The transverse-field Ising model on a 9-site fragment of the simple cubic lattice, at Γ = 1.5

With Pauli matrices on 9 sites, H = C − Γ Σ Xᵢ and C = Σ J ZᵢZⱼ over 11 bonds:
J = 2 on 4–6, 4–8, 5–6, 5–9, 7–8, 7–9
J = 1 on 1–3, 2–3, 3–4, 3–5, 3–7
Bound the lowest energy E₀.

Bounds are rounded outwards (lower ones down, upper ones up), and the values g(b) are rounded down before they are summed. Errors come from the printed bounds.

C is least, −17, in 2 configurations, such as {1,2,4,5,7} down. So −17 − 9×1.5 = −30.5 ≤ E₀ ≤ −17. Give each site half of its bonds' energy, of size at most ½Σ|J|. Xᵢ anticommutes with that, so E₀ ≥ −2×√(1.5² + 0.5²) − 3×√(1.5² + 2²) − 4×√(1.5² + 2.5²) ≥ −22.325.

No off-diagonal element is positive, so E₀ ≥ min Hψ/ψ over configurations, for any ψ > 0 (Barta). Take ψ = r^(C/2) with r = 0.768. If flipping site i raises C by 2bᵢ, then Hψ/ψ = Σ g(bᵢ) with g(b) = −b/2 − 1.5×0.768ᵇ, which is at least −2.901 at b = 5, −2.522 at 4, −2.18 at 3, −1.652 at 1, −1.5 at 0, −1.454 at −1, −1.812 at −3, −2.312 at −4, −3.115 at −5. The worst configuration at each value of C:
C | configurations | down spins of the worst | Hψ/ψ
−17 | 2 | {1,2,4,5,7} | 4g(5) + 3g(4) + 2g(1) ≥ −22.474
−15 | 4 | {1,4,5,7} | 3g(5) + 3g(4) + g(3) + g(1) + g(−1) ≥ −21.555
−13 | 2 | {4,5,7} | 3g(5) + 3g(4) + g(1) + 2g(−1) ≥ −20.829
−11 | 2 | {3,4,5,7} | 3g(4) + 3g(3) + 2g(1) + g(−1) ≥ −18.864
−9 | 10 | {1,2,4,5,6,7} | 2g(5) + 2g(4) + 4g(1) + g(−4) ≥ −19.766
−7 | 38 | {1…5,7} | 3g(4) + 3g(3) + 2g(−1) + g(−5) ≥ −20.129
−5 | 78 | {1,4,5} | 2g(5) + g(4) + 2g(1) + 2g(0) + g(−1) + g(−5) ≥ −19.197
−3 | 78 | {4,5} | 2g(5) + g(4) + 2g(0) + 3g(−1) + g(−5) ≥ −18.801
−1 | 42 | {3,6} | g(5) + g(4) + 4g(1) + g(−3) + 2g(−4) ≥ −18.467
1 | 42 | {1…7} | 2g(4) + g(3) + 4g(−1) + g(−4) + g(−5) ≥ −18.467
3 | 78 | {1,2,4} | g(5) + 3g(1) + 2g(0) + g(−4) + 2g(−5) ≥ −19.399
5 | 78 | {1,4} | g(5) + g(1) + 2g(0) + 2g(−1) + g(−4) + 2g(−5) ≥ −19.003
7 | 38 | {4} | g(5) + 2g(0) + 2g(−1) + g(−3) + g(−4) + 2g(−5) ≥ −19.163
9 | 10 | {6} | g(4) + 4g(−1) + 2g(−4) + 2g(−5) ≥ −19.192
11 | 2 | {1,2,3} | g(1) + 2g(−1) + 3g(−3) + 3g(−4) ≥ −16.932
13 | 2 | {1,2} | 2g(1) + g(−1) + 3g(−4) + 3g(−5) ≥ −21.039
15 | 4 | {1} | g(1) + g(−1) + g(−3) + 3g(−4) + 3g(−5) ≥ −21.199
17 | 2 | {} | 2g(−1) + 3g(−4) + 4g(−5) ≥ −22.304
So Barta's bound is E₀ ≥ −22.474.

The eigenvector certifies −20.46849 ≤ E₀ ≤ −20.46848. It has mean X ≈ 0.48, and weight ≈ 0.46 on the 2 minima of C. Optimized Barta and Rayleigh bounds, with sizes counted after symmetry, and errors from that upper end relative to the 3.46848 that it gains below −17:
  log ψ ∝ C (1 parameter): −22.457 (57%) and −19.973 (14%)
  a weight per bond (3 parameters): −22.219 (50%) and −20.033 (13%)
  + ZᵢZⱼ at distance 2 (8 parameters): −20.902 (12%) and −20.365 (3.0%)
  + all ZᵢZⱼ (10 parameters): −20.760 (8.4%) and −20.397 (2.1%)
  + any function of each bᵢ (14 parameters): −20.588 (3.4%) and −20.437 (0.91%)
Minimizing ⟨H⟩ subject only to ⟨O†O⟩ ≥ 0 needs no enumeration. It gives −20.853 (11%; 34 moments) with O spanned by 1 and single Paulis, −20.853 (11%; 52 moments) with bond ZZ too and −20.502 (0.97%; 196 moments, 0.1 s) with all bond strings.

The two simple lower bounds at other fields, each retuned:
Γ | anticommutation ≥ | r | Barta ≥ | E₀ ≤
0.25 | −17.22 | 0.53 | −17.37 | −17.11
1 | −19.72 | 0.71 | −19.91 | −18.62
3 | −32.52 | 0.8574 | −32.57 | −29.79
10 | −91.86 | 0.9516 | −91.87 | −90.73